Forces and potentials from energy bounds for ¹A′ and ³A′ in LiH₂³⁺ (isosceles triangle with apex angle 75°, R = 1.25 bohr)

Two electrons move in the continuum around fixed nuclei: Li and H(2) are each a distance R from H(1), at an angle of 75°, where R = 1.25. In atomic units Ĥ = h₁ + h₂ + 1/r₁₂, with h = −∇²/2 − 3/r_Li − 1/r_H(1) − 1/r_H(2). Energies omit the nuclear repulsion, 1/1.25 + 3/1.25 + 3/1.522 ≈ 5.171. The point group is Cs, with Li at (0.50, 0, 0), H(1) at (−0.60, −0.61, 0) and H(2) at (−0.90, 0.61, 0). In each of the sectors ¹A′ (totally symmetric) and ³A′, the levels are E₀ ≤ E₁ ≤ …, with each multiplet counted once. What does an enclosure of E₀ prove about the exact state?

Bounds are rounded outwards (lower ones and ρ down, upper ones up), and the factor 2λ + 2c − s is rounded up. Relative widths come from the printed numbers.

Certified lower bounds on the levels of h include −5.993 (1a′), −3.186 (2a′), −2.530 (3a′) and −2.001 (4a′). Their sums bound the levels of Ĥ, as the repulsion is positive. Bazley's projection, 1/r₁₂ ≥ (Q r₁₂ Q)⁻¹ with Q spanned by the pairs of 39 orbitals, restores part of it:

sector | some low configurations without repulsion | Bazley's E₀ ≥ | Bazley's E₁ ≥
¹A′ | (1a′)² −11.986, 1a′ 2a′ −9.179, 1a′ 3a′ −8.523 | −10.420 | −8.315
³A′ | 1a′ 2a′ −9.179, 1a′ 3a′ −8.523, 1a′ 4a′ −7.994 | −8.463 | −7.820

A normalized ψ of K correlated Gaussians has λ = ⟨Ĥ⟩ and r = (Ĥ − λ)ψ. Even with half its kinetic energy, h is certified to stay above −11. So with T the electrons' kinetic energy and any s > 0, Ĥ + c ≥ (T + s)/2 for c = 22 + s/2. Given ρ ≤ E₁ and μ ≥ ⟨r|(Ĥ + c)⁻¹|r⟩, the weighted Temple inequality bounds λ − E₀ by ε = μ(ρ + c)/(ρ − λ). Where Bazley's bound on E₀ is closer, ε is the distance to that. The part χ of ψ orthogonal to the exact state lies above ρ and has ⟨χ|Ĥ − E₀|χ⟩ ≤ ε, so ‖χ‖² ≤ b = ε/(ρ − λ) and ⟨χ|T|χ⟩ ≤ τ = 2ε + (2λ + 2c − s)b. By hydrogen's inequality ⟨χ|1/r|χ⟩ ≤ ‖χ‖‖∇χ‖, its 1/r₁₂ is at most √(bτ), and its Σ1/r over both electrons twice that. For an operator A ≥ 0, √⟨A⟩ obeys the triangle inequality, so the exact mean lies between the two values (√⟨ψ|A|ψ⟩ ± √⟨χ|A|χ⟩)², once the larger is divided by 1 − b. Each step is rounded outwards, with μ covering the rounding of λ, and each ± has one more unit in its last digit for the rounding of the root before it.

¹A′ has ρ = −8.315, s = 5 and c = 24.5. Some smaller bases give:

K | λ | μ | ε | b | τ | √(T in ψ) ± √τ | exact T
32 | −10.2827 | 0.00147 | 0.0121 | 0.00615 | 0.169 | 2.671 ± 0.413 | [5.0, 9.6]
64 | −10.28329 | 0.000159 | 0.00131 | 0.000666 | 0.0183 | 2.671 ± 0.137 | [6.4, 7.9]
128 | −10.283348 | 1.66×10⁻⁵ | 0.000137 | 6.97×10⁻⁵ | 0.00191 | 2.6711 ± 0.0439 | [6.90, 7.38]

At K = 256 (30 s), λ = −10.2833542 and μ = 2.43×10⁻⁶. Rounding up, ε = 0.0000200, b = 0.0000200/1.9683542 = 1.02×10⁻⁵, τ = 2·0.0000200 + 23.44·1.02×10⁻⁵ = 0.000280 and √(bτ) = 5.35×10⁻⁵.

A | mean in ψ | its root ± √(bound in χ) | exact mean | relative width
T | 7.13480 | 2.6711 ± 0.0169 | [7.04, 7.23] | 2.7%
1/r₁₂ | 1.530478 | 1.23712 ± 0.00733 | [1.512, 1.549] | 2.4%
Σ1/r_Li | 5.26936 | 2.2955 ± 0.0105 | [5.221, 5.318] | 1.8%
Σ1/r_H(1) | 1.73671 | 1.3178 ± 0.0105 | [1.709, 1.765] | 3.2%
Σ1/r_H(2) | 1.40385 | 1.1848 ± 0.0105 | [1.378, 1.429] | 3.6%

³A′ has ρ = −7.82, s = 5 and c = 24.5. Some smaller bases give:

K | λ | μ | ε | b | τ | √(T in ψ) ± √τ | exact T
32 | −8.443 | 0.00487 | 0.020 | 0.0322 | 0.914 | 2.494 ± 0.958 | [2.3, 12.4]
64 | −8.4455 | 0.000577 | 0.0154 | 0.0247 | 0.701 | 2.494 ± 0.839 | [2.7, 11.4]
128 | −8.44582 | 6.79×10⁻⁵ | 0.00181 | 0.00290 | 0.0823 | 2.494 ± 0.288 | [4.8, 7.8]

At K = 256 (30 s), λ = −8.445845 and μ = 1.01×10⁻⁵. Rounding up, ε = 0.000270, b = 0.000270/0.625845 = 0.000432, τ = 2·0.000270 + 27.11·0.000432 = 0.0123 and √(bτ) = 0.00231.

A | mean in ψ | its root ± √(bound in χ) | exact mean | relative width
T | 6.2197 | 2.494 ± 0.112 | [5.6, 6.8] | 19%
1/r₁₂ | 0.69618 | 0.8344 ± 0.0482 | [0.61, 0.78] | 24%
Σ1/r_Li | 3.82501 | 1.9558 ± 0.0681 | [3.56, 4.10] | 14%
Σ1/r_H(1) | 2.04447 | 1.4298 ± 0.0681 | [1.85, 2.25] | 20%
Σ1/r_H(2) | 1.84223 | 1.3573 ± 0.0681 | [1.66, 2.04] | 21%

The total energy E is E₀ ∈ [λ − ε, λ] plus the centres' own [5.1712, 5.1713]. The virial theorem gives the force on a uniform stretch, −R dE/dR = E + ⟨T⟩:

state | E | E + ⟨T⟩ | dE/dR | the frame tends to
¹A′ | [−5.1122, −5.1120] | [1.9278, 2.1180] | [−1.70, −1.54] | expand
³A′ | [−3.2750, −3.2745] | [2.3250, 3.5255] | [−2.83, −1.86] | expand

The exact means are ordered as follows.
T: ³A′ < ¹A′
1/r₁₂: ³A′ < ¹A′
Σ1/r_Li: ³A′ < ¹A′
Σ1/r_H(1): ¹A′ < ³A′
Σ1/r_H(2): ¹A′ < ³A′